Contact forces on a line: energy bounds for ABC with masses 1 : 1 : 2

Particles on a continuous line, at zero total momentum, have H = Σpᵢ²/2mᵢ − Σgᵢⱼ δ(xᵢ − xⱼ), with ħ = 1, masses m_A = 1, m_B = 1 and m_C = 2, and couplings g_AC = 2, g_BC = 1 and g_AB = 1, 2 or 5. Bound the bottom E of the spectrum of ABC, and test its stability.

Bounds given as decimals are rounded outwards (lower ones down, upper ones up), and decimal values of ε down. Percentages come from the printed numbers.

Pairs. If the kinetic energy is shared out as Σaᵢⱼpᵢⱼ², with pᵢⱼ conjugate to xᵢ − xⱼ, each attractive pair contributes at least −g²/4a. With μ the reduced mass, the naive a = 1/(4μ) drops the pairs' overall motion, and Hall and Post's a = (mᵢ + mⱼ)/(2μΣm) does not. Their optimized version also mixes spectators' momenta into each pᵢⱼ (particles are numbered alphabetically). Percentages are gaps to the best upper bound, relative to its size.
For g_AB = 1, the attractive pairs AB, AC and BC get a = (1/2, 3/8, 3/8) and E ≥ −1/2 − 8/3 − 2/3 = −23/6 (62%), or a = (1/2, 9/16, 9/16) and E ≥ −1/2 − 16/9 − 4/9 = −49/18 (15%). With p₁₂ = (p₁ − p₂)/2 + (3/16)p₃, p₁₃ = (p₁ − p₃)/2 − (1/8)p₂ and p₂₃ = (p₂ − p₃)/2 − (2/7)p₁, the shares can be a = (0.4645, 0.6847, 0.4341), rounded down, and E ≥ −2.575 (8.8%).
For g_AB = 2, the attractive pairs AB, AC and BC get a = (1/2, 3/8, 3/8) and E ≥ −2 − 8/3 − 2/3 = −16/3 (55%), or a = (1/2, 9/16, 9/16) and E ≥ −2 − 16/9 − 4/9 = −38/9 (23%). With p₁₂ = (p₁ − p₂)/2 + (2/17)p₃, p₁₃ = (p₁ − p₃)/2 − (1/50)p₂ and p₂₃ = (p₂ − p₃)/2 − (3/22)p₁, the shares can be a = (0.6973, 0.6024, 0.3451), rounded down, and E ≥ −3.819 (11%).
For g_AB = 5, the attractive pairs AB, AC and BC get a = (1/2, 3/8, 3/8) and E ≥ −25/2 − 8/3 − 2/3 = −95/6 (71%), or a = (1/2, 9/16, 9/16) and E ≥ −25/2 − 16/9 − 4/9 = −265/18 (59%). With p₁₂ = (p₁ − p₂)/2 + (1/20)p₃, p₁₃ = (p₁ − p₃)/2 + (1/5)p₂ and p₂₃ = (p₂ − p₃)/2 + (5/32)p₁, the shares can be a = (0.92997, 0.45607, 0.24520), rounded down, and E ≥ −9.933 (7.0%).

Orderings. Cut space into the orderings of the particles, and split each contact's g into shares y and y′ for the two orderings that meet there. In one ordering, give the particles numbers u that step up by y from left to right. Completing the squares |∂ᵢΨ + 2mᵢuᵢΨ|², with Σmu shifted to 0, absorbs those shares and leaves the energy ε = −2[Σmu² − (Σmu)²/Σm], so E ≥ min ε. One choice is y = g/2. Another is Barta's, 2mᵢuᵢ = −∂ᵢ ln ψ for ψ = exp(−Σκᵢⱼ|xᵢ − xⱼ|) with κ = μg, and then ε is ψ's local energy. Mirror images are counted together.
For g_AB = 1, κ = 1/2 (AB), 4/3 (AC) and 2/3 (BC).
ordering | ε for y = g/2 | 2mu from ψ | its ε
ABC | −11/8 | −11/6, −1/6, 2 | −97/36
ACB | −19/8 | −11/6, 2/3, 7/6 | −89/36
BAC | −27/8 | −7/6, −5/6, 2 | −73/36
Halving is limited by BAC, where u = (0, 1/2, 3/2) and E ≥ −2[19/4 − (7/2)²/4] = −27/8 (43%). Barta's choice is limited by ABC, and gives E ≥ −97/36 (14%).
For g_AB = 2, κ = 1 (AB), 4/3 (AC) and 2/3 (BC).
ordering | ε for y = g/2 | 2mu from ψ | its ε
ABC | −3 | −7/3, 1/3, 2 | −34/9
ACB | −19/8 | −7/3, 2/3, 5/3 | −38/9
BAC | −11/2 | −5/3, −1/3, 2 | −22/9
Halving is limited by BAC, where u = (0, 1, 2) and E ≥ −2[9 − 5²/4] = −11/2 (60%). Barta's choice is limited by ACB, and gives E ≥ −38/9 (23%).
For g_AB = 5, κ = 5/2 (AB), 4/3 (AC) and 2/3 (BC).
ordering | ε for y = g/2 | 2mu from ψ | its ε
ABC | −99/8 | −23/6, 11/6, 2 | −361/36
ACB | −19/8 | −23/6, 2/3, 19/6 | −449/36
BAC | −131/8 | −19/6, 7/6, 2 | −241/36
Halving is limited by BAC, where u = (0, 5/2, 7/2) and E ≥ −2[123/4 − (19/2)²/4] = −131/8 (76%). Barta's choice is limited by ACB, and gives E ≥ −449/36 (34%).

Best shares. Maximizing min ε, with y + y′ ≥ g at each contact, is a convex problem, whose solution is rounded here. The last column compares its multipliers with the orderings' probabilities in the best one-term trial state, each rounded so that they add up to 1. For g_AB = 1:
ordering | y | ε | probability
ABC | 0.772, 0.556 | −2.371 | 0.256 / 0.240
ACB | 1.037, 0.444 | −2.370 | 0.407 / 0.400
BAC | 0.228, 0.963 | −2.372 | 0.337 / 0.360
So E ≥ −2.372, and with six decimals in y, E ≥ −2.3705 (0.16%, 0.05 s).
For g_AB = 2:
ordering | y | ε | probability
ABC | 1.229, 0.372 | −3.457 | 0.293 / 0.283
ACB | 1.189, 0.628 | −3.459 | 0.377 / 0.350
BAC | 0.771, 0.811 | −3.458 | 0.330 / 0.367
So E ≥ −3.459, and with six decimals in y, E ≥ −3.458 (0.61%, 0.01 s).
For g_AB = 5:
ordering | y | ε | probability
ABC | 2.626, −0.204 | −9.356 | 0.355 / 0.355
ACB | 1.824, 1.204 | −9.361 | 0.290 / 0.247
BAC | 2.374, 0.176 | −9.352 | 0.355 / 0.398
So E ≥ −9.361, and with six decimals in y, E ≥ −9.356 (0.80%, 0.01 s).

Upper bounds. The state exp(−Σ c × gap between neighbours) is continuous if each rate c depends only on the two groups that the gap separates, and an ordering then has weight Π1/c, as does its mirror image.
For g_AB = 1, ψ has c = 11/6 (A|BC), 7/6 (B|AC) and 2 (C|AB), and the weighted mean of its ε gives E ≤ −85/36. Rates (1.8, 1.2, 2) give −2.3640, and a sum of six such terms gives −2.3666 (0.9 s).
For g_AB = 2, ψ has c = 7/3 (A|BC), 5/3 (B|AC) and 2 (C|AB), and the weighted mean of its ε gives E ≤ −92/27. Rates (2.2, 1.7, 2.1) give −3.425, and a sum of six such terms gives −3.437 (0.8 s).
For g_AB = 5, ψ has c = 23/6 (A|BC), 19/6 (B|AC) and 2 (C|AB), and the weighted mean of its ε gives E ≤ −9.151. Rates (3.7, 3.3, 2.3) give −9.234, and a sum of six such terms gives −9.282 (1.1 s).

Result. The same method bounds the fragments, whose energies are the break-up thresholds. For g_AB = 1, −2.3705 ≤ E ≤ −2.3666. The thresholds obey E(AC) ≥ −4/3, E(BC) ≥ −1/3 and E(AB) ≥ −1/4, so ABC is stable by at least 1.0. For g_AB = 2, −3.458 ≤ E ≤ −3.437. The thresholds obey E(AC) ≥ −4/3, E(AB) ≥ −1 and E(BC) ≥ −1/3, so ABC is stable by at least 2.1. For g_AB = 5, −9.356 ≤ E ≤ −9.282. The thresholds obey E(AB) ≥ −25/4, E(AC) ≥ −4/3 and E(BC) ≥ −1/3, so ABC is stable by at least 3.0.